Uncertainty principles compared for a quadratic-plus-quartic potential in three dimensions

(a) A particle in three dimensions has H = −∇² + V with V = r⁴/2 + r²/4 (ħ²/2m = 1). E₀ is its lowest energy with angular momentum ℓ = 1. Find which inequalities for the kinetic energy T bound E₀, and how well.
(b) As in (a), with V = r⁴/2 + r².
(c) As in (a), with V = r⁴/2 + 2r².

Bounds are rounded outwards (lower ones down, upper ones up). Gaps and percentages come from the rounded numbers as printed.

(a) Writing ψ = rYf(r), with Y a spherical harmonic, makes f a radial function in 5 dimensions, with ∇²f = f″ + 4f′/r and weight r⁴.

The radial field r^q has divergence (q + 4)r^(q − 1), so Cauchy–Schwarz gives 4T⟨r^(2q)⟩ ≥ (q + 4)²⟨r^(q − 1)⟩². The power means ⟨r^k⟩^(1/k) grow with k.

Hardy, q = −1. T ≥ (9/4)⟨1/r²⟩, so H ≥ U = r⁴/2 + r²/4 + 9/(4r²), and
  r²(U − 23/8) = r⁶/2 + r⁴/4 − 23r²/8 + 9/4 = (r² − 5/4)²(r²/2 + 45/32) + (3/32)(r² − 3/4)² ≥ 0
gives E₀ ≥ 23/8 = 2.875.

Coulomb, q = 0. With s = 1/⟨1/r⟩, T ≥ 4/s², while ⟨r⁴⟩ ≥ s⁴ and ⟨r²⟩ ≥ s². So ⟨H⟩ ≥ F = s⁴/2 + s²/4 + 4/s², and
  s²(F − 33/8) = s⁶/2 + s⁴/4 − 33s²/8 + 4 = (s² − 3/2)²(s²/2 + 7/4) + 1/16 ≥ 0
gives E₀ ≥ 33/8 = 4.125.

Heisenberg, q = 1. With s = √⟨r²⟩, T ≥ 25/(4s²), while ⟨r⁴⟩ ≥ s⁴ and ⟨r²⟩ = s². So ⟨H⟩ ≥ F = s⁴/2 + s²/4 + 25/(4s²), and
  s²(F − 11/2) = s⁶/2 + s⁴/4 − 11s²/2 + 25/4 = (1/2)s²(s² − 2)² + (9/4)(s² − 5/3)² ≥ 0
gives E₀ ≥ 11/2 = 5.5.

Upper bound. The mean energy of any trial state is at least E₀. The state f = e^(−ar²/2) has ⟨rⁿ⁺²⟩/⟨rⁿ⟩ = (n + 5)/(2a), and kinetic energy 5a/2. So ⟨H⟩ = 5a/2 + 35/(8a²) + 5/(8a), which has a minimum near a = 1.57, and a = 3/2 gives E₀ ≤ 15/4 + 35/18 + 5/12 = 55/9 < 6.112.

A more flexible state does better. Take f = (1 + 2r²/5)φ with φ = e^(−r²), so that f′/φ = −4r³/5 − 6r/5. Averaging over the normalized φ², ⟨rⁿ⁺²⟩/⟨rⁿ⟩ = (n + 5)/4, so ⟨r²⟩ = 5/4, ⟨r⁴⟩ = 35/16, ⟨r⁶⟩ = 315/64 and ⟨r⁸⟩ = 3465/256. Then
  norm = ⟨4r⁴/25 + 4r²/5 + 1⟩ = 7/20 + 1 + 1 = 47/20
  kinetic = ⟨16r⁶/25 + 48r⁴/25 + 36r²/25⟩ = 63/20 + 21/5 + 9/5 = 183/20
  potential = ⟨2r⁸/25 + 11r⁶/25 + 7r⁴/10 + r²/4⟩ = 693/640 + 693/320 + 49/32 + 5/16 = 3259/640
and E₀ ≤ (183/20 + 3259/640)/(47/20) = 9115/1504 < 6.061.

So 5.500 ≤ E₀ ≤ 6.061, a gap of 9.3% of the height above the bottom of the well. Numerically (uncertified) E₀ ≈ 6.0540. On the same scale the lower bounds 2.875, 4.125 and 5.500 miss it by 53%, 32% and 9.2%, and the upper bounds 6.112 and 6.061 by 0.96% and 0.12%.

(b) Hardy, q = −1. T ≥ (9/4)⟨1/r²⟩, so H ≥ U = r⁴/2 + r² + 9/(4r²), and
  r²(U − 187/50) = r⁶/2 + r⁴ − 187r²/50 + 9/4 = (1/2)r²(r² − 1)² + 2(r² − 53/50)² + 7/2500 ≥ 0
gives E₀ ≥ 187/50 = 3.74.

Coulomb, q = 0. With s = 1/⟨1/r⟩, T ≥ 4/s², while ⟨r⁴⟩ ≥ s⁴ and ⟨r²⟩ ≥ s². So ⟨H⟩ ≥ F = s⁴/2 + s² + 4/s², and
  s²(F − 26/5) = s⁶/2 + s⁴ − 26s²/5 + 4 = (s² − 4/3)²(s²/2 + 131/60) + (3/20)(s² − 8/9)² ≥ 0
gives E₀ ≥ 26/5 = 5.2.

Heisenberg, q = 1. With s = √⟨r²⟩, T ≥ 25/(4s²), while ⟨r⁴⟩ ≥ s⁴ and ⟨r²⟩ = s². So ⟨H⟩ ≥ F = s⁴/2 + s² + 25/(4s²), and
  s²(F − 27/4) = s⁶/2 + s⁴ − 27s²/4 + 25/4 = (s² − 3/2)²(s²/2 + 31/16) + (9/16)(s² − 11/6)² ≥ 0
gives E₀ ≥ 27/4 = 6.75.

Upper bound. The state f = e^(−ar²/2) has ⟨rⁿ⁺²⟩/⟨rⁿ⟩ = (n + 5)/(2a), and kinetic energy 5a/2. So ⟨H⟩ = 5a/2 + 35/(8a²) + 5/(2a), which has a minimum near a = 1.74, and a = 5/3 gives E₀ ≤ 25/6 + 63/40 + 3/2 = 869/120 < 7.2417.

A more flexible state does better. Take f = (1 + r²/2)φ with φ = e^(−9r²/8), so that f′/φ = −9r³/8 − 5r/4. Averaging over the normalized φ², ⟨rⁿ⁺²⟩/⟨rⁿ⟩ = 2(n + 5)/9, so ⟨r²⟩ = 10/9, ⟨r⁴⟩ = 140/81, ⟨r⁶⟩ = 280/81 and ⟨r⁸⟩ = 6160/729. Then
  norm = ⟨r⁴/4 + r² + 1⟩ = 35/81 + 10/9 + 1 = 206/81
  kinetic = ⟨81r⁶/64 + 45r⁴/16 + 25r²/16⟩ = 35/8 + 175/36 + 125/72 = 395/36
  potential = ⟨r⁸/8 + 3r⁶/4 + 3r⁴/2 + r²⟩ = 770/729 + 70/27 + 70/27 + 10/9 = 5360/729
and E₀ ≤ (395/36 + 5360/729)/(206/81) = 53435/7416 < 7.2054.

So 6.7500 ≤ E₀ ≤ 7.2054, a gap of 6.3% of the height above the bottom of the well. Numerically (uncertified) E₀ ≈ 7.20365. On the same scale the lower bounds 3.7400, 5.2000 and 6.7500 miss it by 48%, 28% and 6.3%, and the upper bounds 7.2417 and 7.2054 by 0.53% and 0.024%.

(c) Hardy, q = −1. T ≥ (9/4)⟨1/r²⟩, so H ≥ U = r⁴/2 + 2r² + 9/(4r²), and
  r²(U − 14/3) = r⁶/2 + 2r⁴ − 14r²/3 + 9/4 = (1/2)r²(r² − 1)² + 3(r² − 31/36)² + 11/432 ≥ 0
gives E₀ ≥ 14/3 > 4.6666.

Coulomb, q = 0. With s = 1/⟨1/r⟩, T ≥ 4/s², while ⟨r⁴⟩ ≥ s⁴ and ⟨r²⟩ ≥ s². So ⟨H⟩ ≥ F = s⁴/2 + 2s² + 4/s², and
  s²(F − 32/5) = s⁶/2 + 2s⁴ − 32s²/5 + 4 = (1/2)s²(s² − 1)² + 3(s² − 23/20)² + 13/400 ≥ 0
gives E₀ ≥ 32/5 = 6.4.

Heisenberg, q = 1. With s = √⟨r²⟩, T ≥ 25/(4s²), while ⟨r⁴⟩ ≥ s⁴ and ⟨r²⟩ = s². So ⟨H⟩ ≥ F = s⁴/2 + 2s² + 25/(4s²), and
  s²(F − 247/30) = s⁶/2 + 2s⁴ − 247s²/30 + 25/4 = (s² − 4/3)²(s²/2 + 137/60) + (21/20)(s² − 13/9)² ≥ 0
gives E₀ ≥ 247/30 > 8.2333.

Upper bound. The state f = e^(−ar²/2) has ⟨rⁿ⁺²⟩/⟨rⁿ⟩ = (n + 5)/(2a), and kinetic energy 5a/2. So ⟨H⟩ = 5a/2 + 35/(8a²) + 5/a, which has a minimum near a = 1.95, and a = 2 gives E₀ ≤ 5 + 35/32 + 5/2 = 275/32 < 8.5938.

A more flexible state does better. Take f = (1 + r²/2)φ with φ = e^(−5r²/4), so that f′/φ = −5r³/4 − 3r/2. Averaging over the normalized φ², ⟨rⁿ⁺²⟩/⟨rⁿ⟩ = (n + 5)/5, so ⟨r²⟩ = 1, ⟨r⁴⟩ = 7/5, ⟨r⁶⟩ = 63/25 and ⟨r⁸⟩ = 693/125. Then
  norm = ⟨r⁴/4 + r² + 1⟩ = 7/20 + 1 + 1 = 47/20
  kinetic = ⟨25r⁶/16 + 15r⁴/4 + 9r²/4⟩ = 63/16 + 21/4 + 9/4 = 183/16
  potential = ⟨r⁸/8 + r⁶ + 5r⁴/2 + 2r²⟩ = 693/1000 + 63/25 + 7/2 + 2 = 8713/1000
and E₀ ≤ (183/16 + 8713/1000)/(47/20) = 40301/4700 < 8.5747.

So 8.2333 ≤ E₀ ≤ 8.5747, a gap of 4.0% of the height above the bottom of the well. Numerically (uncertified) E₀ ≈ 8.57308. On the same scale the lower bounds 4.6666, 6.4000 and 8.2333 miss it by 46%, 25% and 4.0%, and the upper bounds 8.5938 and 8.5747 by 0.24% and 0.019%.